Casimir inequalities for a spin-(1, 1, ½) Heisenberg strip with three sites and three squares per cell

Each cell n ∈ ℤ has spins aₙ, bₙ and cₙ of lengths 1, 1 and ½ (ħ = 1), and

H = Σₙ [aₙ·bₙ + 2 (aₙ·aₙ₊₁ + bₙ·bₙ₊₁ + bₙ·cₙ + cₙ·aₙ₊₁)].

Bound the ground-state energy per cell, e, in exact rationals by adding angular momenta.

Bounds and percentage ranges are rounded outwards (lower ends down, upper ends up). The gap and percentages come from the printed bounds.

Averaged over n, let x = ⟨aₙ·bₙ⟩, y = ⟨aₙ·aₙ₊₁ + bₙ·bₙ₊₁⟩/2 and z = ⟨bₙ·cₙ + cₙ·aₙ₊₁⟩/2, so that e = x + 4y + 4z. A block here is two groups of spins, with one coupling inside each and one between them. The pairs in a group of total length A add up to [A(A + 1) − Σs(s + 1)]/2, and groups of lengths A ≥ B have a scalar product in [−B(A + 1), AB]. A block's lowest level, averaged over its images under the lattice's symmetries, is a linear inequality on the means, and a linear program combines these.

Single bonds give x ≥ −2, y ≥ −2 and z ≥ −1, so e ≥ −2 − 8 − 4 = −14.

Blocks of three spins:
- a₁·(b₁ + a₂) ≥ −1×(2 + 1), so x + y ≥ −3 (the last optimum had −4).
- a₂·(a₁ + a₃) ≥ −1×(2 + 1), so y ≥ −3/2 (was −2).
- c₁·(b₁ + a₂) ≥ −½×(2 + 1), so z ≥ −3/4 (was −1).
Then e = (x + y) + 3y + 4z ≥ −3 − 9/2 − 3 = −21/2 = −10.5. An optimal point is x = −3/2, y = −3/2, z = −3/4.

Blocks of four spins:
- a₂·(a₁ + b₂ + a₃) ≥ −1×(3 + 1), so x + 2y ≥ −4 (was −9/2).
- a₂·(a₁ + c₁ + a₃) ≥ −1×(5/2 + 1), so 2y + z ≥ −7/2 (was −15/4).
Then e = (x + 2y) + (2y + z) + 3z ≥ −4 − 7/2 − 9/4 = −39/4 = −9.75. An optimal point is x = −5/4, y = −11/8, z = −3/4.

Blocks of five spins:
- a₂·(a₁ + c₁ + b₂ + a₃) ≥ −1×(7/2 + 1), so x + 2y + z ≥ −9/2 (was −19/4).
Then e = (x + 2y + z) + (2y + z) + 2z ≥ −9/2 − 7/2 − 3/2 = −19/2 = −9.5. An optimal point is x = −1, y = −11/8, z = −3/4. Such blocks of six gain nothing in x, y and z alone.

All two-group blocks of up to six among seven consecutive spins (ordered a₁, b₁, c₁, a₂, …), with 12 unknowns, stay at −19/2.

From above, take products of blocks in which two groups at full length are coupled to their least total spin. The projection theorem gives the moments, and a bond between blocks has their product. Periods of 1, 2 and 3 cells were searched.
- Single spins, repeated every two cells: point a₁, c₁, b₂ up and b₁, a₂, c₂ down. Then x = −1, y = −1 and z = −1/2, so e ≤ −7.
- Pairs: nothing lower was found.
- Up to five spins, repeated every two cells: couple b₁ + a₂ (spin 2) with c₁ to total spin 3/2, pointing down, so that, for example, ⟨b₁·c₁⟩ = −3/4, ⟨bᶻ₁⟩ = −9/10 and ⟨cᶻ₁⟩ = 3/10; likewise b₂ + a₃ with c₂, pointing up. Then x = −81/100, y = −81/100 and z = −3/4, so e ≤ −141/20 = −7.05.

Numerically, weighted clusters of 9 spins certify e ≥ −9.060 (0.2 s for the best cluster tried), and a matrix-product state of bond dimension 32 certifies e ≤ −8.663 (1 s). The gap between the rational bounds −19/2 and −141/20 is 2.45, about 28% of |e| ≈ 8.663. By the numerical bounds, the rational lower bound's own error is 17 to 35% of that gap.

The matrix-product state has x = −1.0463, y = −1.2187 and z = −0.6855 (uncertified). Its excess over −19/2, which includes its own error, is the sum of each inequality's slack times its multiplier:

inequality | slack | multiplier | product
x + 2y + z ≥ −9/2 | 0.3308 | 1 | 0.3308
2y + z ≥ −7/2 | 0.3771 | 1 | 0.3771
z ≥ −3/4 | 0.0645 | 2 | 0.1290

These products, from the rounded means, add up to 0.8369.

With coupling J on the y and z bonds, e = x + 2Jy + 2Jz. Other blocks then matter too:
- b₁·(a₁ + c₁) ≥ −1×(3/2 + 1), so x + z ≥ −5/2.

J | optimal x, y, z | e ≥
0 to 1/2 | −2, −1, −1/2 | −2 − 3J
1/2 to 1 | −7/4, −1, −3/4 | −7/4 − (7/2)J
1 to 4 | −1, −11/8, −3/4 | −1 − (17/4)J